He₂³⁺ at a bond length of 3: bounding the mean inverse distance from a nucleus from both sides by a moment bootstrap

An electron moves around two fixed nuclei on the z axis: A, of charge 2, at z = −1.5, and B, of charge 2, at z = 1.5. Its distances are a from A and b from B. E is the ground-state energy. In atomic units, without the constant Coulomb energy between A and B,
  H = −∇²/2 + V, with V = −2/a − 2/b.
Take it as known from a trial state that E ≤ −2.71454. The trial state's other means are not bounds, however. The task is to bound the mean inverse distance from a nucleus in the exact state, without a basis set.

Use the prolate spheroidal coordinates λ = (a + b)/3 and μ = (a − b)/3, and let p = λ² − μ², so that λ ≥ 1, −1 ≤ μ ≤ 1 and V = −8λ/(3p). The lowest state is unique and has no nodes, so it is a function of λ and μ that is even in μ. With Δ = ∇²,
  |∇λ|² = 4(λ² − 1)/(9p), |∇μ|² = 4(1 − μ²)/(9p), ∇λ·∇μ = 0, Δλ = 8λ/(9p), Δμ = −8μ/(9p).
The quantity to bound is the mean of O = 2λ/(3p). In the trial state, which comes from a large variational calculation, this mean is about 1.14 (computed).

Let ψ be the lowest state, ⟨X⟩ the mean of X with weight |ψ|², and g = ∇ ln ψ. For any function f, ⟨f(H − E)⟩ = 0, which after integrating by parts reads
  ⟨f|g|²/2 + f(V − E) − Δf/4⟩ = 0.
For any vector field Y, integrating by parts gives
  ⟨Y·g + div Y/2⟩ = 0,
where div(h∇v) = ∇h·∇v + hΔv. Here Y and ∇f must stay bounded near the charges, have no jumps, and grow at most like a power, so that no boundary term is left. The bootstrap keeps a few of these identities, forgets that they come from a wave function, and allows any probability distribution of the configuration and of g that satisfies them. The bound is the most extreme mean of any allowed distribution. An identity that this distribution already satisfies can't improve it alone. One that it violates may not either, if other distributions tie with it. To prove a bound, add the identities with multipliers, so that f and Y become sums. Completing the square in g gives
  ⟨f(V − E) − Δf/4 + div Y/2 − |Y|²/(2f)⟩ ≤ 0, provided that f ≥ 0.
As f ≥ 0, this stays true with E raised to −2.71454. Call the function in these brackets U. Then if O + U ≥ C everywhere, ⟨O⟩ ≥ C, and if O − U ≤ C everywhere, ⟨O⟩ ≤ C. “Proved” means that this was verified rigorously for all configurations by Bernstein subdivision. Proved bounds are rounded outwards. Limits are for ε → 0⁺, and a vanishing probability can still add to a mean that is large there. The distributions are rounded, so they meet even the kept identities only to within about 3% of their terms.

Each round scans a list of 26 simple identities for single additions, taking each f with its matching Y. It also looks for groups, by adding all the identities up to some degree and, if they gain, dropping the least useful in turn. It sets aside additions that gain too little, are numerically doubtful, or would bring more than 6 new identities or 14 in all. Of the rest it keeps the one with the largest estimate of ln(old gap/new gap)/(n + 1), even if another has a better bound. Here n is the number of identities added, and the gap is to the trial state's mean of O. Any other additions shown are picked afterwards, and only if their bounds are worse and don't nearly tie. The tests on the distributions also come afterwards, and play no part in the choice.

First the lower bound. Start with (1) and (2):
  (1) f = 1: ⟨|g|²⟩/2 − 8⟨λ/p⟩/3 − E = 0.
  (2) Y = ∇λ: ⟨∇λ·g⟩ + 4⟨λ/p⟩/9 = 0.
With f = 0.3 and Y = 0.3∇λ, ⟨O⟩ ≥ 0.74 is proved.

Round 1. Some of the candidate identities:
  (3) Y = μ²∇λ: ⟨μ²∇λ·g⟩ + 4⟨λμ²/p⟩/9 = 0.
  (4) Y = μ∇μ: ⟨μ∇μ·g⟩ + 2⟨1/p⟩/9 − 2⟨μ²/p⟩/3 = 0.
Adding identities to those kept so far would give (computed):
  (3): no gain (meaning under about 1% of what is left to gain)
  (4): ⟨O⟩ ≥ 0.90
Keep (4). With f = 0.7 and Y = 1.6∇λ − 1.3μ∇μ, ⟨O⟩ ≥ 0.89 is proved.
The allowed distribution with the smallest ⟨O⟩ is about this one (computed), which no wave function has:
  probability 1 at λ = 1.244, μ = 0.79 (0.68 from B), with g = −2.29∇λ + 1.47∇μ

Round 2. Some of the candidate identities, tested on this distribution with E = −2.71454:
  (5) f = λ: ⟨λ|g|²⟩/2 − 2⟨λ/p⟩/9 − 8⟨λ²/p⟩/3 − E⟨λ⟩ = 0.
    Here the left side is 1.10 − 0.30 − 4.47 + 3.38 ≈ −0.29.
  (6) Y = λ∇λ: ⟨λ∇λ·g⟩ + 2⟨λ²/p⟩/3 − 2⟨1/p⟩/9 = 0.
    Here the left side is −0.75 + 1.12 − 0.24 ≈ 0.13.
  (7) Y = μ³∇μ: ⟨μ³∇μ·g⟩ + 2⟨μ²/p⟩/3 − 10⟨μ⁴/p⟩/9 = 0.
    Here the left side is 0.131 + 0.451 − 0.469 ≈ 0.113.
  (8) f = λ²: ⟨λ²|g|²⟩/2 + 2⟨1/p⟩/9 − 2⟨λ²/p⟩/3 − 8⟨λ³/p⟩/3 − E⟨λ²⟩ = 0.
    Here the left side is 1.37 + 0.24 − 1.12 − 5.56 + 4.20 ≈ −0.87.
  (9) Y = λ²∇λ: ⟨λ²∇λ·g⟩ + 8⟨λ³/p⟩/9 − 4⟨λ/p⟩/9 = 0.
    Here the left side is −0.93 + 1.85 − 0.60 ≈ 0.32.
  (10) Y = λμ∇μ: ⟨λμ∇μ·g⟩ + 2⟨λ/p⟩/9 − 2⟨λμ²/p⟩/3 = 0.
    Here the left side is 0.261 + 0.299 − 0.561 ≈ −0.001.
  (11) f = λμ²: ⟨λμ²|g|²⟩/2 − 2⟨λ/p⟩/9 + 4⟨λμ²/p⟩/9 − 8⟨λ²μ²/p⟩/3 − E⟨λμ²⟩ = 0.
    Here the left side is 0.69 − 0.30 + 0.37 − 2.79 + 2.11 ≈ 0.08.
  (12) Y = λμ²∇λ: ⟨λμ²∇λ·g⟩ + 2⟨λ²μ²/p⟩/3 − 2⟨μ²/p⟩/9 = 0.
    Here the left side is −0.469 + 0.697 − 0.150 ≈ 0.078.
Adding identities to those kept so far would give (computed):
  (5) and (6): ⟨O⟩ ≥ 0.921
  (7): ⟨O⟩ ≥ 0.963
  (8) and (9): ⟨O⟩ ≥ 0.920
  (10): no gain
  (11) and (12): ⟨O⟩ ≥ 0.961
Keep (7). With f = 1.12 and Y = 2.9∇λ + (μ³ − 3.4μ)∇μ, ⟨O⟩ ≥ 0.958 is proved.
The allowed distribution with the smallest ⟨O⟩ is about this one (computed), which no wave function has:
  probability 0.82 at λ = 1.211, μ = 0.68 (0.80 from B), with g = −2.59∇λ + 1.78∇μ
  probability 0.18 at λ = 1.22, μ = 1 (on the axis, 0.33 from B), with g = −2.59∇λ + 2.14∇μ

Round 3. Some of the candidate identities, tested on this distribution with E = −2.71454:
  (13) Y = μ⁴∇λ: ⟨μ⁴∇λ·g⟩ + 4⟨λμ⁴/p⟩/9 = 0.
    Here the left side is −0.301 + 0.294 ≈ −0.007.
  (14) f = μ²: ⟨μ²|g|²⟩/2 − 2⟨1/p⟩/9 + 2⟨μ²/p⟩/3 − 8⟨λμ²/p⟩/3 − E⟨μ²⟩ = 0.
    Here the left side is 0.67 − 0.26 + 0.50 − 2.42 + 1.52 ≈ 0.01.
  (3) as above.
    Here the left side is −0.410 + 0.403 ≈ −0.007.
  (15) f = μ⁴: ⟨μ⁴|g|²⟩/2 − 4⟨μ²/p⟩/3 + 20⟨μ⁴/p⟩/9 − 8⟨λμ⁴/p⟩/3 − E⟨μ⁴⟩ = 0.
    Here the left side is 0.46 − 0.99 + 1.21 − 1.76 + 0.96 ≈ −0.12.
  (5) as above.
    Here the left side is 1.39 − 0.32 − 4.66 + 3.29 ≈ −0.30.
  (6) as above.
    Here the left side is −0.78 + 1.16 − 0.26 ≈ 0.12.
  (10) as above.
    Here the left side is 0.286 + 0.320 − 0.605 ≈ 0.001.
Adding identities to those kept so far would give (computed):
  (3) and (14): ⟨O⟩ ≥ 0.966
  (13) and (15): ⟨O⟩ ≥ 1.028
  (5) and (6): ⟨O⟩ ≥ 0.968
  (3): no gain
  (10): no gain
Keep (13) and (15). Leaving one of them out would give, for example (computed):
  (13) alone: no gain
  (15) alone: no gain
With f = 1.51 − 0.72μ⁴ and Y = (4.06 − 2.3μ⁴)∇λ + (3μ³ − 6μ)∇μ, ⟨O⟩ ≥ 1.025 is proved.
The allowed distribution with the smallest ⟨O⟩ is about this one (computed), which no wave function has:
  probability 0.58 at λ = 1.203, μ = 0.62 (0.87 from B), with g = −2.65∇λ + 2.14∇μ
  probability 0.42 at λ = 1.222, μ = 0.95 (0.41 from B), with g = −2.37∇λ + 3.39∇μ

Round 4. Some of the candidate identities, tested on this distribution with E = −2.71454:
  (14) as above.
    Here the left side is 0.83 − 0.28 + 0.57 − 2.76 + 1.63 ≈ −0.01.
  (3) as above.
    Here the left side is −0.444 + 0.461 ≈ 0.017.
  (5) as above.
    Here the left side is 1.62 − 0.34 − 4.94 + 3.29 ≈ −0.37.
  (6) as above.
    Here the left side is −0.80 + 1.23 − 0.28 ≈ 0.15.
Adding identities to those kept so far would give (computed):
  (3) and (14): ⟨O⟩ ≥ 1.032
  (5) and (6): ⟨O⟩ ≥ 1.069
Keep (5) and (6). Leaving one of them out would give, for example (computed):
  (5) alone: no gain
With f = 1.178 + 0.46λ − 0.8μ⁴ and Y = (3.33 + 1.6λ − 3μ⁴)∇λ + (3.4μ³ − 6.9μ)∇μ, ⟨O⟩ ≥ 1.067 is proved.

Now the upper bound. Start with (1) and (2).
With f = 0.25 and Y = 3∇λ, ⟨O⟩ ≤ 7.4 is proved.

Round 1. Adding identities to those kept so far would give (computed):
  (8) and (9): no gain
  (7): ⟨O⟩ ≤ 2.0
  (4): ⟨O⟩ ≤ 1.6
  (3): no gain
Keep (4). With f = 0.7 and Y = 3.1∇λ − 3μ∇μ, ⟨O⟩ ≤ 1.63 is proved.
The allowed distribution with the largest ⟨O⟩ is about this one (computed), which no wave function has:
  probability 1 at λ = 1.12, μ = 0.89 (0.35 from B), with g = −4.43∇λ + 3.81∇μ

Round 2. Some of the candidate identities, tested on this distribution with E = −2.71454:
  (3) as above.
    Here the left side is −0.858 + 0.853 ≈ −0.005.
  (5) as above.
    Here the left side is 4.31 − 0.54 − 7.24 + 3.04 ≈ −0.43.
  (6) as above.
    Here the left side is −1.21 + 1.81 − 0.48 ≈ 0.12.
  (11) as above.
    Here the left side is 3.42 − 0.54 + 0.85 − 5.73 + 2.41 ≈ 0.41.
  (12) as above.
    Here the left side is −0.96 + 1.43 − 0.38 ≈ 0.09.
  (14) as above.
    Here the left side is 3.05 − 0.48 + 1.14 − 5.12 + 2.15 ≈ 0.74.
Adding identities to those kept so far would give (computed):
  (5) and (6): no gain
  (11) and (12): ⟨O⟩ ≤ 1.36
  (3) and (14): ⟨O⟩ ≤ 1.29
Keep (3) and (14). Leaving one of them out would give, for example (computed):
  (3) alone: no gain
  (14) alone: ⟨O⟩ ≤ 1.56
With f = 0.59 + 0.8μ² and Y = (2.5 + 2.6μ²)∇λ − 4μ∇μ, ⟨O⟩ ≤ 1.292 is proved.
The allowed distribution with the largest ⟨O⟩ is about this one (computed), which no wave function has:
  probability 0.78 at λ = 1.141, μ = 0.72 (0.63 from B), with g = −3.83∇λ + 2.87∇μ
  probability 0.22 at λ = 1.147, μ = 1 (on the axis, 0.22 from B), with g = −3.67∇λ + 2.88∇μ

Round 3. Some of the candidate identities, tested on this distribution with E = −2.71454:
  (5) as above.
    Here the left side is 2.87 − 0.43 − 5.90 + 3.10 ≈ −0.36.
  (6) as above.
    Here the left side is −1.00 + 1.48 − 0.38 ≈ 0.10.
  (8) as above.
    Here the left side is 3.28 + 0.38 − 1.48 − 6.75 + 3.54 ≈ −1.03.
  (9) as above.
    Here the left side is −1.14 + 2.25 − 0.86 ≈ 0.25.
  (7) as above.
    Here the left side is 0.23 + 0.81 − 1.07 ≈ −0.03.
  (10) as above.
    Here the left side is 0.502 + 0.430 − 0.926 ≈ 0.006.
Adding identities to those kept so far would give (computed):
  (5) and (6): no gain
  (8) and (9): no gain
  (7): ⟨O⟩ ≤ 1.234
  (10): no gain
Keep (7). With f = 0.26 + 1.5μ² and Y = (1.43 + 4.8μ²)∇λ + (−2.6μ − 1.8μ³)∇μ, ⟨O⟩ ≤ 1.238 is proved.
The allowed distribution with the largest ⟨O⟩ is about this one (computed), which no wave function has:
  probability 0.515 at λ = 1.124, μ = 0.6 (0.79 from B), with g = −3.95∇λ + 2.44∇μ
  probability 0.48 at λ = 1.151, μ = 0.93 (0.33 from B), with g = −3.58∇λ + 2.48∇μ
  probability 0.005 at λ = 3, μ = 0 (in the midplane), with g = −5.5∇λ

Round 4. Some of the candidate identities, tested on this distribution with E = −2.71454:
  (5) as above.
    Here the left side is 2.55 − 0.41 − 5.62 + 3.11 ≈ −0.37.
  (8) as above.
    Here the left side is 3.07 + 0.36 − 1.41 − 6.44 + 3.61 ≈ −0.81.
  (6) as above.
    Here the left side is −0.95 + 1.41 − 0.36 ≈ 0.10.
  (10) as above.
    Here the left side is 0.433 + 0.410 − 0.846 ≈ −0.003.
Adding identities to those kept so far would give (computed):
  (5), (6) and (8): ⟨O⟩ ≤ 1.196
  (10): ⟨O⟩ ≤ 1.230
Keep (5), (6) and (8). Leaving one of them out would give, for example (computed):
  (5) and (8) alone: ⟨O⟩ ≤ 1.210
  (5) and (6) alone: no gain
With f = 0.82 − 0.5λ + 0.08λ² + 1.69μ² and Y = (2.19 − 0.7λ + 5.7μ²)∇λ + (−3μ − 2μ³)∇μ, ⟨O⟩ ≤ 1.199 is proved.

Together, 1.067 ≤ ⟨O⟩ ≤ 1.199.